Bounding an observable with 2-RDM conditions: 6 electrons in 6 orbitals of AlAs at 3.50 Å

AlAs, with its nuclei 3.50 Å apart along z. We keep 6 electrons in 6 localized ROHF/def2-TZVP orbitals of the triplet, and freeze the other 40. Filled in the mean field: 1 = s(Al), 2 = px(As). Half filled: 3 = σ(Al–As), 4 = py(As). Empty: 5 = px(Al), 6 = py(Al).

H = Σ h_pq E_pq + ½ Σ (pq|rs)(E_pq E_rs − δ_qr E_ps), where E_pq = a_p†a_q + b_p†b_q, and a and b annihilate up and down electrons. Our bounds are for this finite model, defined by these rounded integrals, with h_pq = h_qp, (pq|rs) = (qp|rs) = (rs|pq) and all others zero. All energies are in millihartree.
h11 = −1455, h22 = −1429, h33 = −1469, h44 = −1449, h55 = −1205, h66 = −1195, h13 = −84, h25 = 53, h46 = 21
(11|11) = 362, (11|22) = 152, (11|33) = 200, (11|44) = 144, (11|55) = 308, (11|66) = 316, (22|22) = 336, (22|33) = 278, (22|44) = 312, (22|55) = 166, (22|66) = 151, (33|33) = 302, (33|44) = 287, (33|55) = 193, (33|66) = 188, (44|44) = 369, (44|55) = 155, (44|66) = 148, (55|55) = 294, (55|66) = 267, (66|66) = 308
(12|12) = 4, (13|13) = 22, (14|14) = 1, (15|15) = 64, (16|16) = 67, (23|23) = 16, (24|24) = 19, (25|25) = 24, (26|26) = 1, (34|34) = 17, (35|35) = 6, (36|36) = 5, (45|45) = 2, (46|46) = 7, (56|56) = 17
(11|13) = −17, (11|25) = 39, (11|46) = 20, (22|13) = 25, (22|25) = −49, (22|46) = −22, (33|13) = 27, (33|25) = −24, (33|46) = −12, (44|13) = 26, (44|25) = −46, (44|46) = −30, (55|13) = −8, (55|25) = 32, (55|46) = 13, (66|13) = −9, (66|25) = 29, (66|46) = 19
(12|15) = 14, (12|23) = 3, (13|25) = −6, (13|46) = −2, (14|16) = 7, (14|34) = 2, (15|23) = 3, (15|35) = −5, (16|34) = 4, (16|36) = −4, (23|35) = −1, (24|26) = −2, (24|45) = −5, (24|56) = 2, (25|46) = 10, (26|45) = 1, (26|56) = 4, (45|56) = 1

We want two-sided bounds on A = E31, the one-electron density matrix element between s(Al) and σ(Al–As), in the lowest triplet. Which conditions matter for it? The variational 2-RDM (two-electron reduced density matrix) lower bound, or bootstrap, is a semidefinite program. Its unknowns are the one- and two-body moments (expectation values), and it minimizes ⟨H⟩ under conditions that the true state meets. The moments that it finds, the minimizer, need not be those of any state. They can be taken real, and averaged over spin rotations and the changes of orbitals' signs that leave H unchanged. For an open shell, averaging over rotations makes the program smaller but the bound weaker. We start with the sum rules ⟨N⟩ = 6, ⟨E_pq N⟩ = 6⟨E_pq⟩ and ⟨S²⟩ = 2, and with ⟨O†O⟩ ≥ 0 for every O that removes two electrons (the P condition), adds two (Q) or moves one (G). To bound A, we minimize ⟨A⟩ or ⟨−A⟩ instead, with the ceiling ⟨H⟩ ≤ −5353.24, which is just above the energy of CI in the configurations 212100, 202110, 012102, 012120, 212001, 022110, 111120, 111102, 002112, 012201, 210120 and 111201. We build several such CI states with the help of the exact eigenvector, and pick one with a small error. At each step we try further conditions, going on to larger ones, up to a limit, if none gains much. We shortlist them by their results, and from that list keep the cheapest that narrows the range at least half as much as the best. Tables also give the gain in the energy bound.

For orbital 1, say, α1 = a1†a1, β1 = b1†b1, α1′ = 1 − α1, n1 = E11, m1 = 2 − n1, q1 = n1 − 1, S1 is its spin, and z1, s1 and d1 project on zero, single and double occupation. A configuration lists the number of electrons in each orbital. We compare with a trial state, here the lowest triplet eigenvector, at −5353.367. Its main configurations, with their weights rounded down, are 212100 93.4%, 202110 2.4%, 012102 1.8%, 012120 1.7%, 212001 0.19%, 022110 0.11%. Numbers are computed in floating point unless they are called proved. Proved bounds are rounded outwards. Unproved energies and gains can be off by 1 in their last digit, as we round them so that they add up. Working uses the printed numbers, an expectation value given without working uses the unrounded moments, and a 0 may be a small number rounded.

The trial state has ⟨A⟩ = 0.0123. Adding λA to H, made Hermitian, would change its energy by λ⟨A⟩ − ½χλ² to second order, with χ = 0.156 per hartree. So actual states with a small extra energy g can shift ⟨A⟩ by about √(2χg). P, Q and G bound the energy by −5358.924, which is g = 5.684 below the ceiling, and that suggests a range of ±0.0421. Diagonalizing H + λA for all λ shows that actual triplet states within that g shift it by −0.0429 and +0.0565 at most.

Step 1. The range is −0.0709 to 0.1430, a width of 0.2139. We always look at the end that is further from the trial state's value. Here that is the upper end, the minimizer of ⟨−A⟩. We show a few of the moments, rounded, in units of 10⁻⁴. We mostly pick ones that differ a lot from the trial state's, or that A or a test below depends on.
moment | meaning | trial state | minimizer
m3 | holes in σ(Al–As) | 28 | 6104
q2 | excess electrons in px(As) | −235 | 2527
q2m3 | excess electrons in px(As) times holes in σ(Al–As) | 1 | 2354
q2q4 | excess electrons in px(As) times excess electrons in py(As) | 0 | −759
S3·S4 | spin correlation of σ(Al–As) and py(As) | 1 | 1272
E31 | an electron from s(Al) to σ(Al–As) | 123 | 1430
E52 | an electron from px(As) to px(Al) | −1493 | 250
Against the trial state, the minimizer changes the terms of H that move no electrons by +34.22. Among the others, it saves most on moving an electron from px(As) to px(Al) (−11.51), then an electron from py(As) to py(Al) (−5.63), then an electron from s(Al) to σ(Al–As) (−5.06).

In the first two steps we search separately for broken equations ⟨[H, E_pq]⟩ = 0, and may reserve a numbered test for one of them, even if other kinds of test promise more. To find the other numbered tests, we scan thousands of simple inequalities at the minimizer, and pick a few that it breaks, favouring short ones with a large estimated gain. For contrast, we sometimes add one that it meets.

(1) An eigenstate's energy doesn't change to first order when σ(Al–As) is rotated into s(Al), so ⟨[H, E13]⟩ = 0. We write out the commutator's largest terms, with the moments as plain numbers, and add the others last.
⟨[H, E13]⟩ = ⟨−195 E31 + 25.5 m3 + 63 E31E52 + 115 E31n5 + 128 E31n6 − 23.5 q2m3 + 63 E52E13 + …⟩ = −195(0.143) + 25.5(0.6104) + 63(0.1525) + 115(0.062) + 128(0.0472) − 23.5(0.2354) + 63(−0.0871) + (−13.27) ≈ −13.83, which is impossible.

(2) Let T = S4 + S5 + S6, the spin of py(As), px(Al) and py(Al), and X = s4 − s5 − s6. If just 4 is singly occupied, X = 1 and a spin is left over, so T² ≥ ¾. Otherwise X ≤ 0. So T² ≥ ¾X.
⟨T² − ¾X⟩ = ⟨(3/2) s5 + (3/2) s6 + 2 S4·S5 + 2 S4·S6 + 2 S5·S6⟩ = (3/2)(896) + (3/2)(1285) + 2(−621) + 2(−1006) + 2(39) = 95.5, so it holds. The trial state gives 556.

(3) X = q2 + q4, the electrons in px(As) and py(As) less 2, takes integer values, so X² ≥ X.
⟨X⟩ = ⟨q2 + q4⟩ = 2527 + 1202 = 3729
⟨X²⟩ = ⟨2 − s2 − s4 + 2 q2q4⟩ = 20000 − 6968 − 8748 + 2(−759) = 2766
⟨½X(X − 1)⟩ = ½(2766) − ½(3729) = −481.5, which is impossible. The trial state gives 267.

(4) While σ(Al–As) holds one electron, the other orbitals have spin ½ or 3/2, to make 1 in all. Then S3·S = ½(S² + S3² − (S − S3)²) is 1 or −½. So S3·S ≤ s3.
⟨S3·S⟩ = ⟨¾ s3 + S1·S3 + S2·S3 + S3·S4 + S3·S5 + S3·S6⟩ = ¾(6040) + (−35) + 921 + 1272 + 157 + 276 = 7121
⟨s3 − S3·S⟩ = 6040 − 7121 = −1081, which is impossible. The trial state gives 18.5.

Erdahl's T1 condition is ⟨O†O + OO†⟩ ≥ 0 for any sum O of products of three annihilators. The three-body terms cancel. T2 is like T1, but for products of a creator followed by two annihilators. Braces limit O to some orbitals. Three sets in braces give the orbitals for each of O's three factors. Doublet or quartet limits O to that spin. We can ask that a few orbitals have a positive reduced density matrix, with only the electron numbers and spins that the other orbitals can complete. Its higher moments are new unknowns, shared with any other condition on those orbitals. The Brillouin conditions are ⟨[H, E_pq]⟩ = 0, which holds in any eigenstate. The stability condition is ⟨[O†, [H, O]]⟩ ≥ 0 for every combination O of the E_pq, which keeps N and S and so can't lower the energy.
A condition's cost is its number of Lagrange multipliers: one for an equation or inequality, and r(r + 1)/2 for each spin block with r rows, which makes 2034 for P, Q and G.
To search for good orbitals for a type of condition, we estimate the gains of many choices for the end that we look at, solve with up to three of the most promising, and list the best for that end. Other candidates may just take the orbitals of a numbered test. In all we solve with 12 conditions, and list 10.
condition | cost | energy gain | least ⟨A⟩ | greatest ⟨A⟩ | width
(3) alone | 1 | 0.000 | −0.0709 | 0.1391 | 0.2100
(1) alone | 1 | 0.000 | −0.0549 | 0.1234 | 0.1783
(4) for every choice of orbitals | 6 | 0.578 | −0.0664 | 0.1346 | 0.2010
Brillouin conditions | 15 | 0.000 | −0.0525 | 0.1232 | 0.1757
density matrix of {2,4} | 15 | 0.000 | −0.0709 | 0.1391 | 0.2100
quartet T2 on {5,6}†{2,5,6}{4,5,6} | 78 | 0.429 | −0.0673 | 0.1400 | 0.2073
T1 on {6}{1,3}{2,4,5,6} | 126 | 2.277 | −0.0273 | 0.0995 | 0.1268
density matrices of {1,2,5}, {1,3,5} and {1,3,6} | 309 | 1.736 | −0.0448 | 0.1175 | 0.1623
T2 on {1,3,5} | 423 | 0.680 | −0.0630 | 0.1379 | 0.2009
stability condition | 666 | 0.000 | −0.0708 | 0.1430 | 0.2138
The Brillouin conditions close 0% of the energy gap, but 18% of the range. We keep T1 on {6}{1,3}{2,4,5,6}.

Step 2. We look at the upper end, the minimizer of ⟨−A⟩.
moment | meaning | trial state | minimizer
m3 | holes in σ(Al–As) | 28 | 3055
q2 | excess electrons in px(As) | −235 | 1267
m3n6 | holes in σ(Al–As) times electrons in py(Al) | 24 | 1200
S3·S5 | spin correlation of σ(Al–As) and px(Al) | 0 | 160
E31 | an electron from s(Al) to σ(Al–As) | 123 | 995

(5) An odd number of electrons in s(Al), px(Al) and py(Al) leaves a net spin. With Y = m1 + 2 m3 − n5 − n6 − 1 and T = S1 − S5 − S6, Y + 2Tz is odd, so its square is at least 1, and averaging over rotations gives 3Y² + 4T² ≥ 3.
⟨Y²⟩ = ⟨1 − m1 + 3 n5 + 3 n6 + 2 z1 + 8 z3 + 2 d5 + 2 d6 + 4 m1m3 − 2 m1n5 − 2 m1n6 − 4 m3n5 − 4 m3n6 + 2 n5n6⟩ = 10000 − 1296 + 3(1393) + 3(1193) + 2(507) + 8(19) + 2(450) + 2(297) + 4(636) − 2(1511) − 2(1445) − 4(1142) − 4(1200) + 2(634) = 7654
⟨T²⟩ = ⟨¾ s1 + ¾ s5 + ¾ s6 − 2 S1·S5 − 2 S1·S6 + 2 S5·S6⟩ = ¾(282) + ¾(492) + ¾(600) − 2(30) − 2(25) + 2(−7) = 906.5
⟨3Y² + 4T² − 3⟩ = 3(7654) + 4(906.5) − 30000 = −3412, which is impossible. The trial state gives 3233.

(6) The spin of σ(Al–As) can couple to px(Al) only while that holds one electron, and S3·S5 is −¾ in a singlet and ¼ in a triplet. So S3·S5 ≤ ¼ s5.
⟨¼ s5 − S3·S5⟩ = ¼(492) − 160 = −37, which is impossible. The trial state gives 65.

We solve with 13 conditions, and list 7.
condition | cost | energy gain | least ⟨A⟩ | greatest ⟨A⟩ | width
(5) alone | 1 | 0.000 | −0.0273 | 0.0979 | 0.1252
density matrix of {3,5} | 15 | 0.016 | −0.0266 | 0.0994 | 0.1260
Brillouin conditions | 15 | 0.044 | −0.0256 | 0.0932 | 0.1188
(6) for every choice of orbitals | 30 | 0.046 | −0.0256 | 0.0994 | 0.1250
density matrix of {2,4,5} | 103 | 0.135 | −0.0232 | 0.0908 | 0.1140
T1 on {1,2,5,6} | 220 | 0.740 | −0.0182 | 0.0911 | 0.1093
T1 on {1,3}{2,5,6}{4,5,6} | 484 | 1.824 | −0.0091 | 0.0593 | 0.0684
The Brillouin conditions close 1% of the energy gap, and 6% of the range. We keep T1 on {1,3}{2,5,6}{4,5,6}.

Step 3. We look at the upper end, the minimizer of ⟨−A⟩.
moment | meaning | trial state | minimizer
d6 | py(Al) doubly occupied | 194 | 314
m3 | holes in σ(Al–As) | 28 | 1193
m1n6 | holes in s(Al) times electrons in py(Al) | 764 | 1182
S4·S6 | spin correlation of py(As) and py(Al) | 0 | −267
E31 | an electron from s(Al) to σ(Al–As) | 123 | 593

(7) W = S4·S6 − S3·S6 vanishes unless py(Al) has an unpaired electron. If only orbital 4 has one too, W ≥ −¾, and if only 3 has, W ≥ −¼. If both have, W is 0 in the quartet and ±½√3 in the doublets. So, rounding down, W ≥ −⅞ s6.
⟨⅞ s6 + S4·S6 − S3·S6⟩ = ⅞(141) + (−267) − 55 ≈ −199, which is impossible. The trial state gives 22.1.

(8) This tests the amplitude for moving a pair from s(Al) to px(Al) with the T1 operators u = a1b1a6, v = a1b3a6 and w = a5b5a6, writing (u,v) for ⟨u†v + vu†⟩.
(u,u) = ⟨α1β1α6 + α1′β1′α6′⟩ = ⟨½ n6 + z1 − ½ m1n6⟩ = ½(768) + 459 − ½(1182) = 252
(v,v) = ⟨α1β3α6 + α1′β3′α6′⟩ = ⟨½ n6 + ¼ m1m3 − ¼ m1n6 − ¼ m3n6 − ⅓ S1·S3 + ⅓ S1·S6 − ⅓ S3·S6⟩ = ½(768) + ¼(174) − ¼(1182) − ¼(400) − ⅓(−71) + ⅓(7) − ⅓(55) ≈ 40
(w,w) = ⟨α5β5α6 + α5′β5′α6′⟩ = ⟨1 − n5 − ½ n6 + d5 + ½ n5n6⟩ = 10000 − 907 − ½(768) + 357 + ½(365) = 9248.5
(u,v) = ⟨−b3†b1α1′ + b3†b1α6⟩ = ⟨−½ E31m1 + ⅓ E31n6 + ⅙ E61E36⟩ = −½(194) + ⅓(437) + ⅙(−165) ≈ 21.2
(u,w) = ⟨a5†b5†b1a1⟩ = ⟨½ E51²⟩ = ½(−2938) = −1469
(v,w) = ⟨a5†b5†b3a1⟩ = ⟨½ E51E53⟩ = ½(831) = 415.5
For O = 5u − 5v + w, (O,O) = 25(252) + 25(40) + 9248.5 − 50(21.2) + 10(−1469) − 10(415.5) = −3356.5, which is impossible. The trial state gives 1177.

T2′ extends T2 by letting each of its two squares add its own single annihilators, on any of the same orbitals, to O. A triangle inequality says that the probabilities of an occupation pattern on three spin orbitals and of its opposite have a nonnegative sum.
We solve with 20 conditions, and list 10. From a long list like this one we also drop some at random, but never the best of all for that end.
condition | cost | energy gain | least ⟨A⟩ | greatest ⟨A⟩ | width
Brillouin conditions | 15 | 0.000 | −0.0086 | 0.0593 | 0.0679
density matrix of {3,4,6} | 103 | 0.064 | −0.0083 | 0.0562 | 0.0645
(7) for every choice of orbitals | 120 | 0.017 | −0.0087 | 0.0584 | 0.0671
T1 on {1,3,5,6} | 220 | 0.287 | −0.0074 | 0.0552 | 0.0626
T1 on {1,5}{3,6}{1,2,5,6} | 289 | 0.281 | −0.0073 | 0.0546 | 0.0619
quartet T2 on {2,4,5,6} | 300 | 0.151 | −0.0066 | 0.0567 | 0.0633
all triangle inequalities | 440 | 0.017 | −0.0088 | 0.0584 | 0.0672
density matrix of {2,4,5,6} | 813 | 0.515 | −0.0032 | 0.0453 | 0.0485
T1 on {1,2,3,5,6} | 875 | 0.576 | −0.0052 | 0.0494 | 0.0546
T2′ on {2,4,5,6}†{2,4,5}{2,4,5,6} | 2646 | 0.418 | −0.0044 | 0.0509 | 0.0553
We keep the density matrix of {2,4,5,6}.

Step 4. We look at the upper end, the minimizer of ⟨−A⟩.
moment | meaning | trial state | minimizer
m3 | holes in σ(Al–As) | 28 | 740
q2 | excess electrons in px(As) | −235 | 60
z1 | s(Al) empty | 372 | 425
S3·S6 | spin correlation of σ(Al–As) and py(Al) | 0 | 55
E31 | an electron from s(Al) to σ(Al–As) | 123 | 453

(9) The spin of σ(Al–As) can couple to py(Al) only while that holds one electron. So S3·S6 ≤ ¼ s6.
⟨¼ s6 − S3·S6⟩ = ¼(148) − 55 = −18, which is impossible. The trial state gives 6.4.

(10) The spin of s(Al) can't pair fully with px(As), σ(Al–As) and py(As) at once. They have spin j ≤ 3/2, and its product with a spin ½ is at least −(j + 1)/2. So S1·(S2 + S3 + S4) ≥ −(5/4) s1.
⟨(5/4) s1 + S1·S2 + S1·S3 + S1·S4⟩ = (5/4)(155) + (−48) + (−76) + (−123) ≈ −53, which is impossible. The trial state gives 12.2.

We solve with 13 conditions, and list 8.
condition | cost | energy gain | least ⟨A⟩ | greatest ⟨A⟩ | width
(10) alone | 1 | 0.002 | −0.0032 | 0.0449 | 0.0481
density matrix of {3,6} | 15 | 0.001 | −0.0031 | 0.0451 | 0.0482
Brillouin conditions | 15 | 0.000 | −0.0003 | 0.0451 | 0.0454
(9) for every choice of orbitals | 30 | 0.001 | −0.0031 | 0.0451 | 0.0482
density matrix of {1,2,3,4} | 813 | 0.158 | −0.0024 | 0.0390 | 0.0414
density matrix of {1,3,5,6} | 813 | 0.364 | −0.0004 | 0.0357 | 0.0361
T1 on {1,2,3,5,6} | 875 | 0.320 | −0.0018 | 0.0413 | 0.0431
T2 on {1,5}†{2,4,5}{2,3,4,5,6} | 1074 | 0.026 | −0.0030 | 0.0444 | 0.0474
We keep the density matrix of {1,3,5,6}.

For comparison, we add whole conditions to P, Q and G in place of ours.
condition | cost | energy gap | width | width with the Brillouin conditions too
all of T1 | 2695 | 0.763 | 0.0499 | 0.0487
all of T2′ | 30201 | 0.128 | 0.0213 | 0.0190

For the member of the multiplet with Sz = S, which S₊ annihilates, instead of the average over rotations, P, Q and G alone would cost 5772 and leave an energy gap of 2.819.

For the conditions that we kept, the Lagrange multipliers write A and −A as constants plus terms with nonnegative expectation values (sum-of-squares certificates, too long to print). Rounding them and the trial state, checking in exact arithmetic and rounding the result outwards proves −0.0005 ≤ ⟨A⟩ ≤ 0.0358.